Consistent marginals for the cluster–Ising chain in a field

Each site n ∈ ℤ has a spin ½, with Pauli matrices Xₙ, Yₙ, Zₙ, and

H = Σₙ [−XₙZₙ₊₁Xₙ₊₂ − 1.5 XₙXₙ₊₁ + 1.5 Zₙ].

Bound the ground-state energy per site, e, by requiring a cluster's density matrix to look translation invariant.

Gaps and percentages come from the printed, rounded numbers, unless stated otherwise.

On sites 1…4, sharing each term equally among its copies gives

K = −(1/2) (X₁Z₂X₃ + X₂Z₃X₄ + X₁X₂ + X₂X₃ + X₃X₄) + (3/8) (Z₁ + Z₂ + Z₃ + Z₄),

whose translates add up to H. The sectors of K begin at −2.13073 for even parity of the number of steps down from all spins up and −1.814 for odd. So e ≥ −2.1308 (bounds are verified and rounded outwards). Averaged over translations, the true state has the same reduced density matrix (marginal) on sites 1, 2, 3 and on 2, 3, 4, and minimizing ⟨K⟩ under that condition raises the bound to −2.0406. To see what matters, each row below requires one more operator to have the same mean on all its copies in the cluster. Each was picked for its gain and simplicity, from up to 13 tried at that step.

operator | copies' means in the previous optimal density matrix | e ≥ | part of the full gain so far | lost if only this row is dropped (from unrounded values)
Zₙ | −0.75, −0.65, −0.65, −0.75 | −2.1214 | 10% | 77%
XₙXₙ₊₁ | 0.47, 0.24, 0.47 | −2.0917 | 43% | 88%
YₙYₙ₊₁ | −0.36, −0.60, −0.36 | −2.0406 | 100% | 57%

The multipliers of these conditions add terms that cancel between translates. Rounded, they give the certificate

K′ = −0.5 X₁Z₂X₃ − 0.5 X₂Z₃X₄ − 0.2 X₁X₂ − 1.1 X₂X₃ − 0.2 X₃X₄ + 0.1 Z₁ + 0.65 Z₂ + 0.65 Z₃ + 0.1 Z₄ + 0.15 Y₁Y₂ − 0.3 Y₂Y₃ + 0.15 Y₃Y₄.

The sectors of K′ begin at −2.0424 for even parity and −1.976 for odd. So e ≥ −2.0424. The last row's −2.0406 uses the multipliers before rounding, in a separate certificate.

On sites 1…5, equal shares give −2.090, and equal marginals on 1…4 and on 2…5 give −1.990.

operator | copies' means in the previous optimal density matrix | e ≥ | part of the full gain so far | lost if only this row is dropped (from unrounded values)
Zₙ | −0.77, −0.63, −0.67, −0.63, −0.77 | −2.056 | 34% | 67%
XₙXₙ₊₁ | 0.44, 0.29, 0.29, 0.44 | −2.030 | 60% | 32%
YₙZₙ₊₁Yₙ₊₂ | −0.07, 0.24, −0.07 | −1.998 | 92% | 39%
XₙZₙ₊₁Xₙ₊₂ | 0.32, 0.42, 0.32 | −1.990 | 100% | 8%

Rounded, the multipliers of these conditions give

K″ = −0.4 X₁Z₂X₃ − 0.2 X₂Z₃X₄ − 0.4 X₃Z₄X₅ − 0.2 X₁X₂ − 0.55 X₂X₃ − 0.55 X₃X₄ − 0.2 X₄X₅ + 0.1 Z₁ + 0.3 Z₂ + 0.7 Z₃ + 0.3 Z₄ + 0.1 Z₅ − 0.1 Y₁Z₂Y₃ + 0.2 Y₂Z₃Y₄ − 0.1 Y₃Z₄Y₅.

The sectors of K″ begin at −1.994 for even parity and −1.9952 for odd. So e ≥ −1.996. The last row's −1.990 uses the multipliers before rounding, in a separate certificate.

Matrix-product states of bond dimension χ give e ≤ −1.919 (χ = 2), −1.957 (χ = 4) and −1.958 (χ = 8 to 32). The best product state found has −1.633, so the correlation energy is about 0.325. The table's three lower bounds impose no condition, equal means for the terms of H, and equal marginals. The gap from the third to −1.958 is given relative to the correlation energy.

cluster | states | no condition | terms of H | marginals | gap | time
1, 2, 3 | 8 | −2.214 | −2.190 | −2.190 | 71% | 0.4 s
1…4 | 16 | −2.1308 | −2.0917 | −2.0406 | 25% | 0.03 s
1…5 | 32 | −2.090 | −2.029 | −1.990 | 9.8% | 0.04 s
1…6 | 64 | −2.064 | −1.991 | −1.989 | 9.5% | 0.08 s
1…7 | 128 | −2.047 | −1.984 | −1.980 | 6.8% | 0.6 s

Hence −1.980 ≤ e ≤ −1.958. The lower bound comes from the marginals on sites 1…7, by a separate certificate that is not printed. On sites 1…7, operators outside H close 15% of the gap left at −1.984.

uncertified mean | optimum on 4 spins | on 7 | trial state
XₙZₙ₊₁Xₙ₊₂ | 0.342 | 0.320 | 0.267
XₙXₙ₊₁ | 0.474 | 0.406 | 0.395
Zₙ | −0.658 | −0.701 | −0.732
YₙYₙ₊₁ | −0.474 | −0.404 | −0.417

The optimum has entropy under 0.01 bits on sites 1…4 but 0.66 on 1, 2, 3, a drop that no translation-invariant state can have. On 1…7 the drop is 0.61 bits.

With coefficient g on O = Zₙ, equal marginals within sites 1…6 and freshly optimized trial states with χ ≤ 16 give:

g | e ≥ | e ≤ | product state | gap | ⟨O⟩ at the optimum | in the trial state
0.375 | −1.5912 | −1.5847 | −1.5581 | 24% | 0.182 | 0.187
0.75 | −1.599 | −1.579 | −1.510 | 29% | −0.221 | −0.176
1.5 | −1.989 | −1.958 | −1.633 | 9.5% | −0.734 | −0.732
2.25 | −2.590 | −2.569 | −2.260 | 6.8% | −0.855 | −0.872
3 | −3.2560 | −3.2460 | −3.0000 | 4.1% | −0.915 | −0.925